Temple's bound for an excited level of Li₂He₂H₃¹²⁺ as a piece of the diamond lattice

Nuclei 1–7, of charges 3, 1, 2, 1, 2, 3, 1, are fixed at (0,1,0), (1,0,1), (2,1,2), (3,2,1), (4,3,2), (4,5,0) and (5,4,1), in units of 0.6/√3. An electron in ℝ³, at distances r₁, …, r₇ from them, has H = −½Δ − 3/r₁ − 1/r₂ − 2/r₃ − 1/r₄ − 2/r₅ − 3/r₆ − 1/r₇ in atomic units. We enclose the lowest level E that transforms like x+y under Cs, about the centroid, from a trial function's mean ⟨H⟩ and variance σ².

Bounds are rounded outwards (lower ones down, upper ones up), and gaps come from the printed numbers. Each basis's ⟨H⟩ and Eckart's numerator are rounded up, and ρ and Eckart's denominator down.

The point group Cs makes the sites within {1,6}, {2,7} and {3,5} equivalent. The distances, which the sums use unrounded, are
site | to 1 | to 2 | to 3 | to 4 | to 5 | to 6 | to 7 | others' charge/distance, summed
1 | 0 | 0.6 | 0.980 | 1.15 | 1.70 | 1.96 | 2.05 | 7.78
2 | 0.6 | 0 | 0.6 | 0.980 | 1.51 | 2.05 | 1.96 | 12.7
3 | 0.980 | 0.6 | 0 | 0.6 | 0.980 | 1.70 | 1.51 | 10.9
4 | 1.15 | 0.980 | 0.6 | 0 | 0.6 | 1.15 | 0.980 | 13.9

All trial functions below have E's symmetry. If ρ is at most the next level of that symmetry, then ⟨(H−E)(H−ρ)⟩ ≥ 0, so E ≥ ⟨H⟩ − σ²/(ρ − ⟨H⟩) once ⟨H⟩ < ρ. Birman–Schwinger with N Sturmian shells on each of the 7 sites and a bounded tail certifies these floors under the first three such levels:
N | lowest | second | third | time
2 | −20.4 | −16.5 | −13.6 | 20 ms
4 | −14.3 | −11.4 | −8.13 | 30 ms
6 | −13.2 | −10.2 | −7.37 | 90 ms
8 | −13.0 | −9.91 | −7.29 | 0.5 s
10 | −12.91 | −9.820 | −7.266 | 2.4 s
So take ρ = −9.82.

As a first trial function u, add up
2e^(−rᵢ²) + 10e^(−5rᵢ²) + 6e^(−30rᵢ²) for i = 1, and its negative for i = 6;
5e^(−5rᵢ²) for i = 2, and its negative for i = 7;
2e^(−rᵢ²) + 5e^(−5rᵢ²) + 2e^(−30rᵢ²) for i = 3, and its negative for i = 5.
With T = −½Δ and V = T − H, normalized u has ⟨T⟩ = 4.35, ⟨V⟩ = 16.88, ‖Tu‖² = 56.2, 2⟨Tu,Vu⟩ = 226.5 and ⟨V²⟩ = 343.8. So ⟨H⟩ is in [−12.54, −12.53] and σ² = ‖Hu‖² − ⟨H⟩² ≈ 56.2 − 226.5 + 343.8 − 157.0, from unrounded integrals, is at most 16.6, which gives E ≥ −12.54 − 16.6/2.71 ≥ −18.7.

Now give each site Gaussians with exponents 0.1×2.5ʲ, j = 0–32 for s, 0–16 for p, 0–7 for d and 2–5 for f, and keep their combinations of that symmetry; the interval integrals take 22 s. Temple uses the Ritz vector, and Lehmann's bound is Temple's maximized over the basis, which grows in j or in angular momentum, whichever gives the smaller σ². The split is the percentage of σ² within 0.04 of a site, from 0.04 to 0.4, and beyond 0.4 (uncertified).
basis | size | ⟨H⟩ | σ² ≤ | split | Temple | Lehmann | its gap/(−E)
s, j≤4 | 15 | −12.36 | 21.3 | 39/51/10 | −20.8 | −18.5 | 48%
s, j≤7 | 24 | −12.64 | 13.9 | 78/16/6 | −17.6 | −15.8 | 25%
s, j≤11 | 36 | −12.65 | 4.13 | 57/22/21 | −14.2 | −14.0 | 11%
s, j≤16 | 51 | −12.658 | 2.02 | 12/44/44 | −13.37 | −13.32 | 5.2%
sp, j≤16 | 221 | −12.8284 | 0.337 | 69/13/18 | −12.941 | −12.924 | 0.74%
sp, j≤21 | 236 | −12.8284 | 0.131 | 21/33/46 | −12.872 | −12.866 | 0.29%
spd, j≤21 | 372 | −12.83233 | 0.0271 | 88/5/7 | −12.8414 | −12.8408 | 0.066%
spd, j≤26 | 387 | −12.83233 | 0.00570 | 44/23/33 | −12.8343 | −12.8341 | 0.014%
spdf, j≤26 | 483 | −12.832392 | 0.00276 | 87/6/7 | −12.83331 | −12.83329 | 0.0070%
spdf, j≤32 | 501 | −12.832392 | 0.000515 | 32/32/36 | −12.83257 | −12.83256 | 0.0013%
In the last row Temple's bound is 0.000515/3.01 ≈ 0.00017 under ⟨H⟩, and beats the Sturmian floor −12.91.

Raising the top exponent from 2.2×10⁹ to 5.4×10¹¹ divides σ² by 5.4 and lifts Temple's bound by 0.00074, while the unrounded ⟨H⟩ moves by less than 10⁻⁹. A missing cusp costs variance in proportion to (charge × ψ)² at the site. The best ψ has |ψ| = 1.8 at {1,6}, |ψ| = 0.78 at {2,7}, |ψ| = 0.78 at {3,5} and |ψ| < 0.0001 at {4}, which, counting every site, predicts shares of 90%, 2%, 8% and <1% (rounded to total 100%); within 0.04 of the sites, the row spd, j≤21 has 90%, 2%, 8% and <1%. In the row s, j≤7, Lehmann's vector cuts Temple's error, measured from −12.832392, 1.6-fold although only 80% of it is the wanted state; 16% is the last row's second Ritz state, at −9.73.

Leaving out some of the 501 functions moves the two unrounded bounds as follows:
left out | ⟨H⟩ rises by | Lehmann falls by
j>11 | 3.5×10⁻⁵ | 0.47
exponents up to 0.25 | 1.8×10⁻⁷ | 7.8×10⁻⁷
p | 0.0020 | 0.039
d | 0.0017 | 0.014
f | 5.5×10⁻⁵ | 0.00076
those on {1,6} | 0.22 | 0.21
those on {2,7} | 0.0068 | 0.16
those on {3,5} | 0.021 | 0.029
those on {4} | 6.0×10⁻⁵ | 0.0017

The second level's floor from N = 2, −16.5, is under E itself and can't serve as ρ. With ρ = −11.4 from N = 4, Temple's last gap would be 0.00036 in place of 0.00017. Lehmann's method with two levels under ρ = −7.27 gives E ≥ −12.83248. Its floor for the second level of this symmetry, with the second Ritz value, puts that level in [−9.72977, −9.72961], which is [3.10262, 3.10287] above E. By Eckart's inequality, at most (⟨H⟩ − E)/(ρ − E) ≤ 8.8×10⁻⁵/3.01 ≤ 3.0×10⁻⁵ of the last Ritz vector's squared norm lies outside the true state. Altogether −12.83248 ≤ E ≤ −12.832392.